Anticommutation bounds for the Kitaev model in a field on a 13-site fragment of the honeycomb lattice

With Pauli matrices X, Y, Z on 13 sites, H is the sum of
XᵢXⱼ on i–j = 1–2, 3–6, 4–7, 5–8, 10–11
2YᵢYⱼ on i–j = 2–4, 6–9, 7–10, 12–13
3ZᵢZⱼ on i–j = 4–5, 6–7, 8–11, 10–12
−Zᵢ on every site
Bound its lowest eigenvalue E₀.

Bounds, including those on the stars' eigenvalues, are rounded outwards (lower ones down, upper ones up). Percentages come from the printed bounds.

The 26 terms alone give E₀ ≥ −18×1 − 4×2 − 4×3 = −38. If strings P anticommute in pairs, (Σ cP)² = Σ c². Split H into such groups, and add up their minima:
  X₁X₂ − Z₁ ≥ −√2
  X₃X₆ + 2Y₆Y₉ + 3Z₆Z₇ ≥ −√14
  X₄X₇ + 2Y₂Y₄ + 3Z₄Z₅ ≥ −√14
  X₅X₈ + 3Z₈Z₁₁ ≥ −√10
  X₁₀X₁₁ + 2Y₇Y₁₀ + 3Z₁₀Z₁₂ ≥ −√14
  2Y₁₂Y₁₃ − Z₁₂ ≥ −√5
  the 11 terms left, one by one, ≥ −11
So E₀ ≥ −√2 − 3×√14 − √10 − √5 − 11×1 ≥ −29.038.

Halving some terms between two groups does better:
  0.5X₁X₂ + Y₂Y₄ − Z₂ ≥ −1.5
  0.5X₁X₂ − Z₁ ≥ −√1.25
  0.5X₃X₆ + Y₆Y₉ + 3Z₆Z₇ ≥ −√10.25
  0.5X₃X₆ + Y₆Y₉ − Z₆ ≥ −1.5
  0.5X₄X₇ + Y₂Y₄ + 3Z₄Z₅ ≥ −√10.25
  0.5X₄X₇ + Y₇Y₁₀ − Z₇ ≥ −1.5
  0.5X₅X₈ + 3Z₈Z₁₁ ≥ −√9.25
  0.5X₅X₈ − Z₅ ≥ −√1.25
  X₁₀X₁₁ + Y₇Y₁₀ + 3Z₁₀Z₁₂ ≥ −√11
  Y₁₂Y₁₃ − Z₁₂ ≥ −√2
  Y₁₂Y₁₃ − Z₁₃ ≥ −√2
  the 6 terms left, one by one, ≥ −6
So E₀ ≥ −3×1.5 − 2×√1.25 − 2×√10.25 − √9.25 − √11 − 2×√2 − 6×1 ≥ −28.326.

Or split H into stars, each with the field on a site and half of each of its bonds. Their lowest eigenvalues are at least −1.119 for {1,3}, −1.5 for {2}, −2.739 for {4,6,7,10}, −2.55 for {5,8,11}, −1.415 for {9,13} and −2.693 for {12}, so E₀ ≥ −27.867.

From above, take a stabilizer state with Z₁ = Z₂ = Z₃ = Z₄ = Z₇ = Z₉ = Z₁₁ = Z₁₂ = Z₁₃ = +1 and Z₄Z₅ = Z₆Z₇ = Z₈Z₁₁ = Z₁₀Z₁₂ = −1. Then Z₅ = Z₄Z₅·Z₄ = −1 (frustrated), Z₆ = Z₆Z₇·Z₇ = −1 (frustrated), Z₈ = Z₈Z₁₁·Z₁₁ = −1 (frustrated) and Z₁₀ = Z₁₀Z₁₂·Z₁₂ = −1 (frustrated). The other 9 terms average 0, as each anticommutes with one of these (X₁X₂ with Z₁, X₃X₆ with Z₃, X₄X₇ with Z₄, X₅X₈ with Z₄Z₅, X₁₀X₁₁ with Z₁₁, Y₂Y₄ with Z₂, Y₆Y₉ with Z₉, Y₇Y₁₀ with Z₇, …). So E₀ ≤ −4×3 − 9×1 + 4×1 = −17.

A Lanczos vector on 8192 states certifies E₀ ≤ −19.75796. Relative to that upper bound, the groups are 43% off, the stars 41% and the stabilizer state 14%. A moment bound minimizes ⟨H⟩ requiring only ⟨O†O⟩ ≥ 0, for O in the span of 1 and:
  the 39 single Paulis (131 moments after symmetry): E₀ ≥ −27.014, 37% off
  the 26 terms, knowing only which anticommute (Lovász): E₀ ≥ −27.450, 39% off
  the terms, with their true products (304 moments): E₀ ≥ −20.889, 5.7% off
  + all strings on a site or bond (1142 moments, 1 s): E₀ ≥ −19.958, 1.0% off
  + products of touching terms (1427 moments, 2 s): E₀ ≥ −19.816, 0.29% off

Uncertified means of each type of term:
term | Lovász | last relaxation | a ground state
XX | −0.250 | −0.260 | −0.237
YY | −0.422 | −0.524 | −0.512
ZZ | −0.913 | −0.808 | −0.819
Z | 0.912 | 0.356 | 0.358